Moment bounds for a ligand-bridged chain of three spin-1 ions

The cluster has eight orbitals and 10 electrons, with model parameters in eV:
- ions A, B and C: orbitals d₁ and d₂ at ε = −12; U = 8, J = 1
- ligands L and M: orbital p at ε = 0; no interaction
Each atom has Σ εᵢnᵢ + U Σ nᵢ↑nᵢ↓, plus Kanamori's (U − 5J/2)nᵢnⱼ − 2J Sᵢ·Sⱼ + J(c†ᵢ↑c†ᵢ↓cⱼ↓cⱼ↑ + h.c.) for each pair of its orbitals. The hopping −t Σσ (c†ᵢσ cⱼσ + h.c.) has t = 0.6 for A(d₁)–L(p), B(d₁)–L(p), B(d₁)–M(p) and C(d₁)–M(p).

E(S) is this finite model's lowest energy with total spin S, measured from −57 eV, the rounded minimum without hopping. Do high-degree operators on single atoms or bilinears between atoms give the better lower bound?

Bounds are rounded outwards (lower ones down, upper ones up). Gaps and percentages come from the printed numbers, and those marked ≤ are rounded up.

Writing n(s) for n electrons with spin s, the interacting atoms have these lowest energies at and near their fillings:
- A, B and C: 1(1/2) at −12; 2(0) at −17; 2(1) at −19; 3(1/2) at −17

Without hopping, a lowest state has 2(1) on A, 2(0) on L, 2(1) on B, 2(0) on M and 2(1) on C, at −19 − 19 − 19. With it, numerical eigenvectors give E(0) ≤ −0.6578, E(1) ≤ −0.6697, E(2) ≤ −0.6465 and E(3) ≤ −0.6084. For certified lower bounds we minimize ⟨H⟩ over symmetric moments that make ⟨X†Y⟩ positive semidefinite for X and Y in one list for the whole cluster, in a state annihilated by Σnᵢ − 10, by the total Sᶻ − S and S⁺, and by operators that lead to an impossible sector. The list always has 1, c, c† and the bilinears within each atom.

One route adds the bilinears between atoms, which gives the D, Q and G conditions. The other makes each interacting atom's density matrix positive, and adds the spin-½ parts of its cubic operators c†cc and quintic ones c†c†ccc, with adjoints, in which just one orbital, a hopping one, appears an odd number of times. For example, with A's orbitals numbered in order, the commutator of c₁↑ with that atom's energy is −12c₁↑ + 8n₁↓c₁↑ + 5n₂↑c₁↑ + 6n₂↓c₁↑ − S⁻₂c₁↓ + c†₁↓c₂↓c₂↑. Spin dressing adds Sᶻc↑ + S⁻c↓, with an ion's spin and another atom's hopping electron.

constraints | moments for each S | seconds | E(0) ≥ | E(1) ≥ | E(2) ≥ | gap/|E(1)|
atomic density matrices | 70, 130, 130 | 0.3 | −1.120 | −1.101 | −0.940 | 64%
those + cubic | 120, 230, 230 | 0.8 | −0.7097 | −0.7055 | −0.6893 | 5.3%
those + cubic + quintic | 218, 426, 426 | 1.3 | −0.7075 | −0.7035 | −0.6859 | 5.0%
DQG | 188, 438, 438 | 1.5 | −0.800 | −0.783 | −0.6689 | 17%
DQG + atomic density matrices | 194, 448, 448 | 2.6 | −0.6794 | −0.6820 | −0.6484 | 1.8%
both routes | 318, 696, 696 | 4.2 | −0.6722 | −0.6751 | −0.6466 | 0.81%
both + spin dressing | 450, 975, 975 | 7.5 | −0.6617 | −0.6719 | −0.6466 | 0.33%

For the triplet, which hopping takes down to −0.670 eV, DQG leaves 3.4 times the gap that the atomic route does. The trial states put the singlet 11.9 meV above the triplet, and the table proves at least 8 meV. These are some uncertified optimal moments for S = 1, each rounded on its own, where a hop is Σσ (c†c + h.c.).

mean of | first row | with cubic | DQG | last row | trial state, symmetrized
electrons in A(d₁) | 1.000 | 1.089 | 1.147 | 1.080 | 1.079
electrons in A(d₂) | 1.126 | 1.006 | 1.071 | 1.000 | 1.000
electrons in L(p) | 1.778 | 1.839 | 1.662 | 1.855 | 1.857
electrons in B(d₁) | 1.000 | 1.120 | 1.189 | 1.130 | 1.129
electrons in B(d₂) | 1.193 | 1.013 | 1.049 | 1.000 | 1.000
spin squared on A | 1.841 | 1.877 | 1.699 | 1.899 | 1.901
spin squared on B | 1.756 | 1.825 | 1.669 | 1.834 | 1.836
hop A(d₁)–L(p) | 0.850 | 0.587 | 0.602 | 0.556 | 0.552
hop L(p)–B(d₁) | 0.814 | 0.555 | 0.624 | 0.499 | 0.495
spin product of A and B | −0.660 | −0.841 | −0.564 | −1.335 | −1.343

Scaling every hopping changes the comparison as follows.

S | factor | E(S) ≤ | with cubic | gap | DQG | gap
0 | 0.25 | −0.04468 | −0.04501 | 0.74% | −0.04489 | 0.47%
0 | 0.5 | −0.1752 | −0.1799 | 2.7% | −0.1815 | 3.6%
0 | 2 | −2.2522 | −2.599 | 15% | −2.588 | 15%
0 | 4 | −6.7719 | −7.930 | 17% | −7.326 | 8.2%
1 | 0.25 | −0.044758 | −0.04498 | 0.50% | −0.044836 | 0.17%
1 | 0.5 | −0.1763 | −0.1795 | 1.8% | −0.1797 | 1.9%
1 | 2 | −2.3259 | −2.575 | 11% | −2.555 | 9.8%
1 | 4 | −6.8715 | −7.863 | 14% | −7.201 | 4.8%
2 | 0.25 | −0.044609 | −0.04490 | 0.65% | −0.044612 | ≤0.01%
2 | 0.5 | −0.17419 | −0.1783 | 2.4% | −0.17426 | 0.040%
2 | 2 | −2.2105 | −2.458 | 11% | −2.2751 | 2.9%
2 | 4 | −6.7372 | −7.153 | 6.2% | −6.7575 | 0.30%